Exactly solvable pieces for the SU(3) Heisenberg model on a planar tiling (4³; 4⁴; 4⁶), J = (1/3, 1, 1/2)

SU(3) spins, each with three colours, sit on an infinite planar tiling with the polygons (4³; 4⁴; 4⁶) around its vertices. Its 2D cell has twelve sites (A, B1 to B6, C1 to C3, D1, D2), and D2(1,−1) is D2 shifted by (1,−1) cells. Each cell's 24 bonds form three symmetry classes:
class 1, J₁ = 1/3: B1–D1, B2–D1, B3–D1, B4–D2, B5–D2(1,−1), B6–D2 (making three-arm stars)
class 2, J₂ = 1: B1–C1, B1–C2, B2–C1, B2–C3, B3–C2, B3–C3, B4–C1, B4–C2(−1,1), B5–C2, B5–C3(0,−1), B6–C1, B6–C3(−1,0) (making a connected net)
class 3, J₃ = 1/2: A–B1, A–B2(0,−1), A–B3(−1,0), A–B4(0,−1), A–B5, A–B6 (making six-arm stars)
H = Σ J Pᵢⱼ counts each bond once, and Pᵢⱼ swaps two sites' colours. Bound the ground-state energy per site, e.

Decimal bounds are rounded outwards (lower ones down, upper ones up). Gaps and percentages come from the printed numbers.

Let pₖ be the mean of ⟨P⟩ over class k. The classes have 1/2, 1 and 1/2 bonds per site, so e = (1/6)p₁ + p₂ + (1/4)p₃. An operator inequality on a small piece, averaged over its symmetry copies, constrains p₁, p₂ and p₃ in any state. Minimizing e under such constraints gives a lower bound. A piece's sites are numbered as listed. The sum C of all swaps within a set equals Σ (column − row) over the boxes of its Young diagram, which has at most three rows, and subsets' diagrams combine by the Littlewood–Richardson rule. Diagrams are given by row lengths, in the order of the C terms.

Single bonds allow −1 ≤ p₁, p₂, p₃ ≤ 1, so e ≥ −17/12, with the optimum p = (−1, −1, −1).

Stars.
(a) On the four-arm star {C1, B1, B2, B4, B6}, P₁₂+P₁₃+P₁₄+P₁₅ = C(1…5) − C(2…5) has minimum −2, at [2,2,1] [2,2] (C = −2, 0) and [3,1,1] [3,1] (C = 0, 2), and next −1, at [4,1] [4] (C = 5, 6). Its four bonds of class 2 give 4p₂ ≥ −2, which the last optimum's −4 violates.
(b) The four-arm star {B1, A, C1, C2, D1} has the levels of (a). Its bonds 1–5 (class 1), 1–3, 1–4 (class 2) and 1–2 (class 3) give p₁ + 2p₂ + p₃ ≥ −2, which the last optimum's −4 violates.
(c) On the six-arm star {A, B1, B5, B6, B2(0,−1), B3(−1,0), B4(0,−1)}, P₁₂+P₁₃+P₁₄+P₁₅+P₁₆+P₁₇ = C(1…7) − C(2…7) has minimum −2, at [3,3,1] [3,3] (C = 1, 3), [4,2,1] [4,2] (C = 3, 5) and [5,1,1] [5,1] (C = 7, 9), and next −1. Its six bonds of class 3 give 6p₃ ≥ −2, which the last optimum's −6 violates.
By (a), (b) and (c), e = (1/6)(4p₂) + (1/6)(p₁ + 2p₂ + p₃) + (1/72)(6p₃) ≥ −1/3 − 1/3 − 1/36 = −25/36, now at p = (−2/3, −1/2, −1/3).

Complete multipartite pieces.
(d) On the square {B1, B2, C1, D1} (opposite corners first), P₁₃+P₁₄+P₂₃+P₂₄ = C(1…4) − C(3,4) − C(1,2) has minimum −2, at [2,1,1] [2] [1,1] (C = −2, 1, −1) and [2,2] [2] [2] (C = 0, 1, 1), up to swapping like groups of sites, and next 0, for example at [2,1,1] [1,1] [1,1] (C = −2, −1, −1). Its bonds 1–4, 2–4 (class 1) and 1–3, 2–3 (class 2) give 2p₁ + 2p₂ ≥ −2, which the last optimum's −7/3 violates.
By (a), (c) and (d), e = (5/24)(4p₂) + (1/24)(6p₃) + (1/12)(2p₁ + 2p₂) ≥ −5/12 − 1/12 − 1/6 = −2/3, now at p = (−1/2, −1/2, −1/3).

Trial states give upper bounds.
A group of n sites, antisymmetrized in n colours, has P = −1 inside. Between groups of n and m sites with s colours in common, ⟨P⟩ = s/(nm).
Colour {A, B6} with 1,2, {B1, C1} with 1,3, {B2, C3} with 2,3, {B3, D1} with 1,3, {B4, D2} with 2,3 and {B5, C2} with 1,2, and repeat in every cell. Then p₁ = (2 × (−1) + 3 × 1/4 + 1/2)/6 = −1/8, p₂ = (3 × (−1) + 9 × 1/4)/12 = −1/16 and p₃ = (−1 + 4 × 1/4 + 1/2)/6 = 1/12, so e ≤ −1/16 = −0.0625.
Colour {A} with 1, {B1, B5, C2} with 1,2,3, {B2, B3, C3} with 1,2,3, {B4, B6, C1} with 1,2,3, {D1} with 1 and {D2} with 1, and repeat in every cell. Then p₁ = 1/3, p₂ = (6 × (−1) + 6 × 1/3)/12 = −1/3 and p₃ = 1/3, so e ≤ −7/36 < −0.1944.
Random colours have e = 17/36, and the second state gains 2/3 on that.

Each row keeps the pieces above it, except in the last column. Gaps run from the exact fractions above to the −7/36 of the second state, relative to that gain.
pieces added | inequalities kept for these pieces (the strongest for each left side) | e ≥ | gap | e ≥ from these and single bonds
single bonds | 6 | −1.4167 | 183% | −1.4167
stars | 10 | −0.6945 | 75% | −0.6945
complete multipartite pieces | 2 | −0.6667 | 71% | −1.0000
The last column also rests on:
  2p₂ + 2p₃ ≥ −2, from equal weights on the square {A, C1, B1, B6} (opposite corners first)
  for complete multipartite pieces, e = (7/12)p₂ + (1/8)(2p₂ + 2p₃) + (1/12)(2p₁ + 2p₂) ≥ −7/12 − 1/4 − 1/6 = −1
Of the inequalities kept in all rows together, seven aren't printed above, as no bound in the table needs them.

So −0.6667 ≤ e ≤ −0.1944. The second state leaves slack 2/3 in (a), 4 in (c) and 2 in (d). Multiplied by 5/24, 1/24 and 1/12, that is 29.4%, 35.3% and 35.3% of the gap of 17/36. With e ≤ −7/36, single bonds and the lettered inequalities force −0.500 ≤ p₂ ≤ 0.056; p₃ ≥ −0.334.

With unweighted pieces alone, the bound depends on the number of colours as follows:
colours | inequalities that decide | e ≥
2 | 4p₂ ≥ −1 (four-arm star); p₁ + 2p₂ + p₃ ≥ −1 (four-arm star); 6p₃ ≥ −1 (six-arm star) | −25/72
3 | 4p₂ ≥ −2 (four-arm star); 6p₃ ≥ −2 (six-arm star); 2p₁ + 2p₂ ≥ −2 (square) | −2/3
4 | 4p₂ ≥ −3 (four-arm star); p₁ + 2p₂ + p₃ ≥ −3 (four-arm star); 6p₃ ≥ −3 (six-arm star) | −25/24
5 | p₁ ≥ −1 (bond); p₂ ≥ −1 (bond); 6p₃ ≥ −4 (six-arm star) | −4/3
6 | p₁ ≥ −1 (bond); p₂ ≥ −1 (bond); 6p₃ ≥ −5 (six-arm star) | −11/8
8 | p₁ ≥ −1 (bond); p₂ ≥ −1 (bond); p₃ ≥ −1 (bond) | −17/12